A spin glass with local fields on the kagome lattice, repeating every 18 sites

The infinite kagome lattice consists of the integer points (x, y) with x and y not both even, with metric R² = x² + xy + y². Spins σ = ±1 have H = −Σ J σσ′ − Σ η σ, with bonds on the pairs at R² = 1. The couplings have periods (6,0) and (0,4). A cell's sites are a (1,0), b (3,0), c (5,0), d (0,1), e (1,1), f (2,1), g (3,1), h (4,1), i (5,1), j (1,2), k (3,2), l (5,2), m (0,3), n (1,3), o (2,3), p (3,3), q (4,3), r (5,3). Two letters name a bond, which may cross into the next cell. Unless listed, J = 1 and η = 0.

Sample 1: J = −1 on ae, bf, bg, bp, de, di, ef, fj; η = −1 on b, p; η = 1 on m; η = −2 on d, e, i; η = 2 on j.
Sample 2: J = −1 on ch, ci, ej, mr, pq; η = −1 on g, r; η = −2 on n, o; η = 2 on f.
Sample 3: J = −1 on hi, hk, il, jm, kp, mn; η = −1 on l, p; η = 1 on a, i; η = −2 on b, e, m; η = 2 on k, n.
Sample 4: J = −1 on dl, hi, kp; η = −1 on c, g, i, m; η = 1 on d; η = −2 on o; η = 2 on k.

Bound each sample's ground-state energy per cell, E₀, over all configurations of the infinite lattice.

Per cell, E = −S + 2W, where S is the sum of the strengths |J| and |η|, and W is that sum over the broken (positive) terms. A loop with a negative product of J, or a path [a…b] with a negative product of J and its two end fields, must break one of these terms. If such loops and paths are weighted so that those through each term add to at most its strength, their total weight is at most W. Those tried here repeat no letter, paths have at most 6 terms, and loops must close in the infinite lattice.

Sample 1 has S = 47. Its shortest candidates have 3 terms ([bp], [de], [di], [ej], bpq, dil), and the best weights give W ≥ 4. Breaking bp, de, di, ej in every cell would pay for these, but gives [bfj] no break. Allowing up to 4, 5, 6 terms (11, 34, 110 candidates) gives 6, 15/2, 8.
The certificate puts weight 1 on bpq, dil, [de], [ej], [icm], [bghi], fgkonj, [danmj]. So E₀ ≥ −47 + 2·8 = −31.
Setting σ = +1 only on b, e, j breaks bq, di, jm, jn, b, e, m (a single letter is a field), so W = 8 and E₀ = −31. The shortest loops and paths proved 50% of W. A ground state can break terms with spare strength only at zero density, and here these are ae, ao, bf, ch, cr, ef, hk, kp, lq, lr, mr, op, qr, p.

Sample 2 has S = 44. Its shortest candidates have 3 terms ([fg], bpq, cmr, efj), and the best weights give W ≥ 4. Breaking bp, cm, ef, fg in every cell would pay for these, but gives [fbg] no break. Allowing up to 4, 5, 6 terms (7, 18, 55 candidates) gives 4, 16/3, 7.
The certificate puts weight 1 on efj, [fg], [fbpo], [njmr], adicmn, bghcrq, hilqpk. So E₀ ≥ −44 + 2·7 = −30.
Setting σ = +1 only on c, j, m breaks cr, fj, jn, mn, pq, f, so W = 7 and E₀ = −30. The shortest loops and paths proved 57% of W. Strength is spare on ae, ao, de, dl, gk, ko, lr, no, n, o.

Sample 3 has S = 50. Its shortest candidates have 3 terms ([ae], chi, dil, ghk, kop), and the best weights give W ≥ 5. Breaking ae, ch, di, gh, ko in every cell would pay for these, but gives [ade] no break. Allowing up to 4, 5, 6 terms (17, 52, 143 candidates) gives 6, 7, 8.
The certificate puts weight 1 on chi, dil, ghk, kop, [ean], [ejn], [adefb], [bgfjm]. So E₀ ≥ −50 + 2·8 = −34.
Setting σ = +1 only on a, i, k, n, o breaks ad, ae, ci, di, gk, jm, jn, op, so W = 8 and E₀ = −34. The shortest loops and paths proved 63% of W. Strength is spare on ao, bp, bq, cm, cr, lq, lr, mn, mr, no, pq, qr, i, k, l, m, p.

Sample 4 has S = 45. Its shortest candidates have 3 terms ([di], [gk], [ko], chi, dil, kop), and the best weights give W ≥ 4. Breaking ch, di, gk, ko in every cell would pay for these, but gives [dao] no break. Allowing up to 4, 5, 6 terms (12, 28, 72 candidates) gives 5, 5, 6.
The certificate puts weight 1 on chi, dil, kop, [dao], [ghk], [kgfjm]. So E₀ ≥ −45 + 2·6 = −33.
Setting σ = +1 only on k breaks dl, gk, hi, hk, ko, d, so W = 6 and E₀ = −33. The shortest loops and paths proved 67% of W. Strength is spare on ae, an, bf, bg, bp, bq, cm, cr, de, ef, ej, jn, lq, lr, mn, mr, no, pq, qr, c, i, o.

All this took 2 s.